Ring puckering of thietane 1,1-dioxide

Let x measure the puckering of the four-membered ring in thietane 1,1-dioxide (SMILES O=S1(=O)CCC1), as mass-weighted distance from planarity along a relaxed path, in units of 2.1 √u Å. In cm⁻¹, on the whole line,

H = −3.82 d²/dx² + V, V = −665.7x² + 356.2x⁴ + 20.9x⁶.

V was fitted to MP2/def2-TZVP energies for |x| ≤ 1.4 (rms error 3 cm⁻¹); the rounded numbers define H. Bound the lowest even and odd levels, E₀ and E₁, and their difference δ. All claims are about this model, not about experiment.

Bounds, including derived ones and any figure marked "at most", are rounded outwards (lower ones down, upper ones up). Widths, ratios and the percentage come from the printed numbers.

V has minima of −295.79 at x = ±0.932, with harmonic quantum 147.6. A tangent to V as a function of x² is an oscillator that lies under it:

V ≈ −296.92 + 1.29919x² + (392.55 + 20.9x²)(x² − 0.8697)².

Dropping the last term gives E₀ ≥ −294.7, from −296.92 + √(3.82·1.29919). That falls short of the best upper bound below by 98% of the zero-point energy, 71.29. The tangent at x² = 0.882 gives E₁ ≥ −286.0, from −305.78 + 3√(3.82·11.4126).

Bazley and Fox keep part of what was dropped: R² ≥ RPR for any projector P. For that take

V = −1572.5882 + 914.207x² + (435.62 + 20.9x²)(x² − 1.9)².

Its oscillator has states |n⟩ at −1572.5882 + 59.0954(2n + 1), and R = x² − 1.9 has ⟨n|R|n⟩ = 0.03232(2n + 1) − 1.9 and ⟨n + 2|R|n⟩ = 0.03232√((n + 1)(n + 2)). The rest of V is 435.62R² + 20.9(xR)². With P on the first N states of a given parity (in the last square, on x times those), only finitely many levels move. For N = 1, R|0⟩ = −1.868|0⟩ + 0.04571|2⟩ and xR|1⟩ = −0.3241|0⟩ − 0.4338|2⟩ + 0.02847|4⟩, so the even block is

[8.2, −34.2, −0.2; −34.2, −1272.3, −0.3; −0.2, −0.3, −1040.7],

with lowest eigenvalue at least −1274; the first unmoved even level is −804.3. The smaller of the two bounds E₀, and is still below the tangent bound. Upper ends in the table are Ritz values in the same N + 2 states.

N | E₀ | E₁ | δ | width/final δ | time
1 | [−1274, −100] | [−1156, −129] | [−1056, 1145] | 100000 | 9 ms
2 | [−1035, −157] | [−919, −180] | [−762, 855] | 74000 | 8 ms
4 | [−568, −217] | [−456, −222] | [−239, 346] | 27000 | 9 ms
6 | [−226.0, −224.4] | [−224.92, −224.46] | [−0.6, 1.6] | 100 | 10 ms
8 | [−224.64, −224.50] | [−224.512, −224.482] | [−0.02, 0.16] | 8.3 | 10 ms
10 | [−224.5059, −224.5043] | [−224.48337, −224.48265] | [0.0209, 0.0233] | 0.11 | 20 ms
12 | [−224.504420, −224.504403] | [−224.482668, −224.482655] | [0.021735, 0.021765] | 0.0014 | 10 ms
14 | [−224.50440423, −224.50440397] | [−224.48265534, −224.48265508] | [0.02174863, 0.02174915] | 2.4×10⁻⁵ | 20 ms

The two brackets separate at N = 10. At N = 6 the lower bound on E₀ is off by at most 1.5 and the upper one by at most 0.11. The last row also gives E₂ in [−95.564170, −95.564167] and E₃ in [−93.711648, −93.711644]. Since E₀ < V(0) = 0, the ground state of thietane 1,1-dioxide dips at planarity; the higher eigenvalues of the last row's matrices show that exactly 5 levels lie below the barrier. The splitting is 652.00 to 652.03 MHz. E₃ − E₂ is 85 times δ. The semiclassical estimate 147.6·exp(−7.604)/√(eπ) = 0.0252, with the barrier integral at the harmonic level, is 1.16 times δ.

With the same V and other masses, and R chosen afresh for each:

change | kinetic coefficient | N | E₀ | δ | lower end/0.02174863
D for H throughout | 2.67 | 16 | [−235.817, −235.816] | [0.0023540, 0.0023542] | 0.108
T for H throughout | 2.07 | 18 | [−242.790, −242.789] | [0.00037585, 0.00037587] | 0.0173

Gaps and ratios use the printed bounds unless stated. Intermediate decimals and uncertified values are each rounded from full precision. The final bounds are the row N = 14, and the worked block is the row N = 1.